Torsional levels of 2,2'-bipyrimidine

Let φ be the N–C–C–N dihedral angle of 2,2'-bipyrimidine (SMILES c1cnc(-c2ncccn2)nc1). In cm⁻¹, on 2π-periodic functions,

H = −F d²/dφ² + V, F = 0.407, V = 203 − 115 cos 2φ + 188 cos 4φ + 15 cos 6φ + 3 cos 8φ.

V was fitted to MP2/def2-TZVP energies along a relaxed scan (rms error under 0.5 cm⁻¹ before rounding), and F to the inverse reduced moment of inertia; the rounded numbers define H. Let E₀ < E₁ < … be the levels whose states are even in φ and have period π. Bound the ground level E₀ and the spacings above it, and find what they prove about the shape of 2,2'-bipyrimidine. All claims are about this model, not about experiment.

Bounds, including derived ones, the tabulated min U and any figure marked "at least" or "at most", are rounded outwards (lower ones down, upper ones up). Percentages come from the printed numbers.

Between 0° and 90°, V peaks at 0° (294.0) and 90° (494.0). The well at 39° has V = 0.519 and V″ = 3031.52, so its harmonic quantum is √(2·0.407·3031.52) = 49.676 and its harmonic ground level 25.357.

For any S(φ), Barta's inequality with exp S gives E₀ ≥ min U, where U = V − 0.407(S″ + S′²). A cosine series S makes U a polynomial in cos 2φ, whose minimum is checked by Sturm's theorem.

S = 3.325 cos 2φ − 3.69 cos 4φ gives U ≈ 149.67 − 69.64 cos 2φ + 172.97 cos 4φ − 24.95 cos 6φ + 47.33 cos 8φ, with the minima 23.02 at 36° and 23.01 at 50°.

S = 2.03 cos 2φ − 3.377 cos 4φ − 0.3675 cos 6φ gives a U with the minima 23.985 at 34° and 23.987 at 44°.

S = 3.3815 cos 2φ − 4.743 cos 4φ + 0.0464 cos 6φ − 0.26706 cos 8φ gives a U with the minima 24.751 at 33°, 24.749 at 42° and 24.749 at 55°.

cosines in S | best min U found | distance to the upper bound 24.944887, relative to the zero-point energy 24.4 | time
1 | 0.5 | 100% | 60 ms
2 | 23.0 | 8.0% | 100 ms
3 | 23.98 | 4.0% | 100 ms
4 | 24.74 | 0.84% | 200 ms
6 | 24.913 | 0.13% | 300 ms
8 | 24.9386 | 0.026% | 400 ms
12 | 24.94444 | 0.0018% | 1.4 s

Excited levels need another argument. Keep cos mφ for even m ≤ M. Within the omitted waves H ≥ 0.407m², and only the first 4 of them couple back, so a finite matrix bounds every level from below. That floor passes E₁ only from m ≈ √(72.93/0.407) = 13.4. The upper ends are Ritz values, and the results after this table use M = 42.

M | E₀ | E₁ | time
6 | [−33, 48] | [−15, 177] | 5 ms
12 | [3, 29] | [37, 83] | 6 ms
18 | [24.70, 25.06] | [68.4, 74.4] | 10 ms
24 | [24.9442, 24.9462] | [72.86, 72.99] | 10 ms
30 | [24.944873, 24.944915] | [72.93444, 72.93470] | 10 ms
36 | [24.944886, 24.944887] | [72.934544, 72.934546] | 20 ms
42 | [24.944886, 24.944887] | [72.934544, 72.934545] | 20 ms

In this table Barta's bound with 4 cosines is passed at M = 24. The lowest harmonic level, 25.357, is too high by at least 0.41.

With E₁ in [72.934544, 72.934545], the spacing E₁ − E₀ is 47.989 to 47.990. The same truncation works in the other sectors, where the bounds are subtracted before rounding. Among sin mφ with even m, the lowest level is 3.681×10⁻⁸ to 3.747×10⁻⁸ above E₀. Among cos mφ with odd m, the lowest level is at most 5×10⁻¹⁰ above E₀. Among sin mφ with odd m, the lowest level is 3.679×10⁻⁸ to 3.756×10⁻⁸ above E₀. E₀ is about 269.1 below the lowest peak, at 0°.

Gaps and ratios use the printed bounds unless stated. Intermediate decimals and uncertified values are each rounded from full precision, but the harmonic levels use the printed ones.